Twelve impenetrable particles of unequal masses

Point particles of masses 2, 2, 4, 3, 2, 2, 2, 4, 3, 3, 4 and 4 keep that order in a hard box of length 1. H = −Σ(1/mᵢ)∂ᵢ², and ψ vanishes at every contact, so this is a billiard in a 12-simplex. Bound its ground energy E, in units of π².

Bounds are rounded outwards (lower ones down, upper ones up). Percentages come from the printed bounds.

Equal masses m are free fermions with E = 650/m, and adding mass lowers E, so 325/2 ≤ E ≤ 325.

Let s₀, …, s₁₂ be the gaps. Their product φ is positive, and its local energy Hφ/φ, whose minimum is a lower bound (Barta), is 1/(s₀s₁) + 1/(s₁s₂) + 1/(2s₂s₃) + 2/(3s₃s₄) + 1/(s₄s₅) + 1/(s₅s₆) + 1/(s₆s₇) + 1/(2s₇s₈) + 2/(3s₈s₉) + 2/(3s₉s₁₀) + 1/(2s₁₀s₁₁) + 1/(2s₁₁s₁₂). Apply AM–GM with the weights (8, 6, 4, 5, 6, 6, 7, 4, 6, 6, 4, 6)/68. The resulting monomial is least at s = (8, 14, 10, 9, 11, 12, 13, 11, 10, 12, 10, 10, 6)/136, so π²E ≥ 8×68³/(6⁶·8⁸·9⁹·10⁴⁰·11²²·12⁴²·13¹³·14²¹·15⁵·16²⁰·18¹²·24⁶)^(1/68), or E ≥ 145.3.

Dropping the kinetic energy of every (k + 1)-th particle turns it into a wall that may stand anywhere. A block between walls costs e/length², and by Hölder the blocks together cost at least (Σ∛e)³. Unequal blocks are triangles and tetrahedra, certified by finite elements. Their e and all cube roots are rounded down.

k | frozen particles | blocks' masses and e | cost
1 | 1, 3, 5, 7, 9, 11 | (2) 1/2; (3) 1/3; (2) 1/2; (4) 1/4; (3) 1/3; (4) 1/4 | (0.793 + 0.693 + 0.793 + 0.629 + 0.693 + 0.629)³ ≥ 75.68
1 | 2, 4, 6, 8, 10, 12 | (2) 1/2; (4) 1/4; (2) 1/2; (2) 1/2; (3) 1/3; (4) 1/4 | (0.793 + 0.629 + 0.793 + 0.793 + 0.693 + 0.629)³ ≥ 81.18
2 | 1, 4, 7, 10 | (2, 4) 1.821; (2, 2) 5/2; (4, 3) 1.450; (4, 4) 5/4 | (1.221 + 1.357 + 1.131 + 1.077)³ ≥ 109.6
2 | 2, 5, 8, 11 | (2) 1/2; (4, 3) 1.450; (2, 2) 5/2; (3, 3) 5/3; (4) 1/4 | (0.793 + 1.131 + 1.357 + 1.185 + 0.629)³ ≥ 132.2
2 | 3, 6, 9, 12 | (2, 2) 5/2; (3, 2) 2.062; (2, 4) 1.821; (3, 4) 1.450 | (1.357 + 1.272 + 1.221 + 1.131)³ ≥ 123.5
3 | 1, 5, 9 | (2, 4, 3) 5.043; (2, 2, 4) 5.629; (3, 4, 4) 3.888 | (1.714 + 1.778 + 1.572)³ ≥ 129.8
3 | 2, 6, 10 | (2) 1/2; (4, 3, 2) 4.953; (2, 4, 3) 5.043; (4, 4) 5/4 | (0.793 + 1.704 + 1.714 + 1.077)³ ≥ 147.8
3 | 3, 7, 11 | (2, 2) 5/2; (3, 2, 2) 6.125; (4, 3, 3) 4.237; (4) 1/4 | (1.357 + 1.829 + 1.618 + 0.629)³ ≥ 160.3
3 | 4, 8, 12 | (2, 2, 4) 5.629; (2, 2, 2) 7; (3, 3, 4) 4.237 | (1.778 + 1.912 + 1.618)³ ≥ 149.5

Each particle moves in k of its k + 1 rows, so E ≥ 75.68 + 81.18 ≥ 156.8, E ≥ (109.6 + 132.2 + 123.5)/2 ≥ 182.6 and E ≥ (129.8 + 147.8 + 160.3 + 149.5)/3 ≥ 195.8. From above, try Πsᵃ, with a power a for each gap.

gap | adjacent Σ1/m | a | Σ(1/m)/(2a − 1) | mean s
s₀ | 1/2 | 5/4 | 1/3 | 3.5/48.5 = 0.072
s₁ | 1/2 + 1/2 = 1 | 3/2 | 1/2 | 4/48.5 = 0.082
s₂ | 1/2 + 1/4 = 3/4 | 3/2 | 3/8 | 4/48.5 = 0.082
s₃ | 1/4 + 1/3 = 7/12 | 5/4 | 7/18 | 3.5/48.5 = 0.072
s₄ | 1/3 + 1/2 = 5/6 | 3/2 | 5/12 | 4/48.5 = 0.082
s₅ | 1/2 + 1/2 = 1 | 3/2 | 1/2 | 4/48.5 = 0.082
s₆ | 1/2 + 1/2 = 1 | 3/2 | 1/2 | 4/48.5 = 0.082
s₇ | 1/2 + 1/4 = 3/4 | 3/2 | 3/8 | 4/48.5 = 0.082
s₈ | 1/4 + 1/3 = 7/12 | 5/4 | 7/18 | 3.5/48.5 = 0.072
s₉ | 1/3 + 1/3 = 2/3 | 3/2 | 1/3 | 4/48.5 = 0.082
s₁₀ | 1/3 + 1/4 = 7/12 | 5/4 | 7/18 | 3.5/48.5 = 0.072
s₁₁ | 1/4 + 1/4 = 1/2 | 5/4 | 1/3 | 3.5/48.5 = 0.072
s₁₂ | 1/4 | 1 | 1/4 | 3/48.5 = 0.062

With Σ(2a + 1) = 48.5 and the fourth column's sum, Dirichlet's integral gives π²E ≤ 47.5×46.5×(61/12)/4. A polynomial factor improves on it:

degree | terms | E ≤ | excess over 195.8 | time
0 | 1 | 284.5 | 45% | 10 ms
1 | 13 | 282.2 | 44% | 10 ms
2 | 91 | 260.8 | 33% | 30 ms
3 | 455 | 255.4 | 30% | 0.8 s

So 195.8 ≤ E ≤ 255.4, where the lower bound is that of k = 3. The last trial state has the mean gaps (0.069, 0.087, 0.080, 0.074, 0.084, 0.088, 0.088, 0.081, 0.073, 0.077, 0.073, 0.069, 0.057).